Anisotropic two-mode Rabi model with a Kerr term: which of two sectors lies lower

A doublet (σz = ±1, σ₊ = σ₋† = |↑⟩⟨↓|) couples to untruncated oscillators a and b. In units of a's quantum,
H = a†a + b†b + 0.1σz + 0.05a†²a² + 0.1(abσ₊ + a†b†σ₋) + 0.3(a†b†σ₊ + abσ₋).
E₁ is the lowest energy among the states that H connects to |0,0,↓⟩ (no quanta in a, none in b), and E₂ the same for |0,0,↑⟩. Enclose E₂ − E₁.

Bounds are rounded outwards (lower ones down, upper ones up), and pivots are rounded down. Gaps come from the printed numbers.

First sector. abσ₊ annihilates |0,0,↓⟩, and a†b†σ₊ and a†b†σ₋ alternately generate |0,0,↓⟩, |1,1,↑⟩, |2,2,↓⟩, |3,3,↑⟩, |4,4,↓⟩, …. In this chain d(n) = ⟨n|H|n⟩ and β(n) = ⟨n−1|H|n⟩², counting sites from 0.
|2j,2j,↓⟩: d(2j) = 2j + 2j − 0.1 + 0.05(2j)(2j−1) = 0.2j² + 3.9j − 0.1, β(2j) = 0.01(2j)².
|2j+1,2j+1,↑⟩: d(2j+1) = (2j+1) + (2j+1) + 0.1 + 0.05(2j+1)(2j) = 0.2j² + 4.1j + 2.1, β(2j+1) = 0.09(2j+1)².
Thus d = −0.1, 2.1, 4, 6.4, 8.5, 11.1, 13.4, 16.2, … and β = 0, 0.09, 0.04, 0.81, 0.16, 2.25, 0.36, 4.41, ….

Second sector. abσ₋ annihilates |0,0,↑⟩, and a†b†σ₋ and a†b†σ₊ alternately generate |0,0,↑⟩, |1,1,↓⟩, |2,2,↑⟩, |3,3,↓⟩, |4,4,↑⟩, ….
|2j,2j,↑⟩: d(2j) = 2j + 2j + 0.1 + 0.05(2j)(2j−1) = 0.2j² + 3.9j + 0.1, β(2j) = 0.09(2j)².
|2j+1,2j+1,↓⟩: d(2j+1) = (2j+1) + (2j+1) − 0.1 + 0.05(2j+1)(2j) = 0.2j² + 4.1j + 1.9, β(2j+1) = 0.01(2j+1)².
Thus d = 0.1, 1.9, 4.2, 6.2, 8.7, 10.9, 13.6, 16, … and β = 0, 0.01, 0.36, 0.09, 1.44, 0.25, 3.24, 0.49, ….

In the first sector, ψ = (20, −3) has Σψ² = 409 and Σdψ² = −40 + 18.9 = −21.1, and the links subtract 2(60√0.09) ≥ 36, so ⟨H⟩ ≤ (−21.1 − 36)/409 ≤ −0.139. For any weight q > 0, a link can lower the energy by at most qψ(n)² + (β/q)ψ(n−1)², by a completed square. So H ≥ diag R, with R(n) = d(n) − q(n) − β(n+1)/q(n+1) and q(0) = 0. In the second sector, q(2j) = 1.6(2j) and q(2j+1) = 1.6(2j+1) give
R(2j) = 0.2j² + 3.9j + 0.1 − 1.6(2j) − 0.00625(2j+1) = 0.2j² + 0.6875j + 0.09375,
R(2j+1) = 0.2j² + 4.1j + 1.9 − 1.6(2j+1) − 0.05625(2j+2) = 0.2j² + 0.7875j + 0.1875.
Beyond site 3, R(n) ≥ R(4) = 2.26875 ≥ x = 0.093, so there the pivots of H − x, eliminated inwards by p(n) = d(n) − x − β(n+1)/p(n+1), are at least q(n). From q(4) = 6.4, rounding down:
p(3): 6.107 − 1.44/6.4 → 5.882
p(2): 4.107 − 0.09/5.882 → 4.091
p(1): 1.807 − 0.36/4.091 → 1.719
p(0): 0.007 − 0.01/1.719 → 0.001
All are positive, so E₂ ≥ 0.093 > −0.139 ≥ E₁.

Conversely, for E₂, ψ = (20, −1) has Σψ² = 401 and Σdψ² = 40 + 1.9 = 41.9, and the links subtract 2(20√0.01) ≥ 4, so ⟨H⟩ ≤ (41.9 − 4)/401 ≤ 0.095. For E₁, q(2j) = 1.6(2j) and q(2j+1) = 1.6(2j+1) give
R(2j) = 0.2j² + 3.9j − 0.1 − 1.6(2j) − 0.05625(2j+1) = 0.2j² + 0.5875j − 0.15625,
R(2j+1) = 0.2j² + 4.1j + 2.1 − 1.6(2j+1) − 0.00625(2j+2) = 0.2j² + 0.8875j + 0.4875.
Beyond site 3, R(n) ≥ R(4) = 1.81875 ≥ x = −0.142, and from q(4) = 6.4:
p(3): 6.542 − 0.16/6.4 → 6.517
p(2): 4.142 − 0.81/6.517 → 4.017
p(1): 2.242 − 0.04/4.017 → 2.232
p(0): 0.042 − 0.09/2.232 → 0.001
Hence 0.232 ≤ E₂ − E₁ ≤ 0.095 + 0.142 = 0.237.

With more digits, and the two gaps' sum relative to the splitting of about 0.235:
last site kept | E₁ | E₂ | both gaps/splitting | decided | time
1 | [−0.14040, −0.14017] | [0.09409, 0.09447] | 0.0026 | yes | 7 ms
2 | [−0.1403537, −0.1403463] | [0.0941783, 0.0941798] | 3.8e-5 | yes | 7 ms
3 | [−0.140351659, −0.140351637] | [0.094178644, 0.094178686] | 2.7e-7 | yes | 7 ms
So 0.234530281 ≤ E₂ − E₁ ≤ 0.234530345 from the last row, against 0.2 without the coupling. The last row's upper states have ⟨a†a⟩ ≈ 0.0179, ⟨b†b⟩ ≈ 0.0179 and ⟨σz⟩ ≈ −0.964, against ⟨a†a⟩ ≈ 0.00352, ⟨b†b⟩ ≈ 0.00352 and ⟨σz⟩ ≈ 0.993 (uncertified).

With the couplings scaled by λ:
λ | E₂ − E₁
0.25 | [0.202, 0.203]
0.5 | [0.208, 0.209]
0.75 | [0.219, 0.220]
1 | [0.234, 0.235]
1.25 | [0.253, 0.254]
1.5 | [0.275, 0.276]
2 | [0.328, 0.329]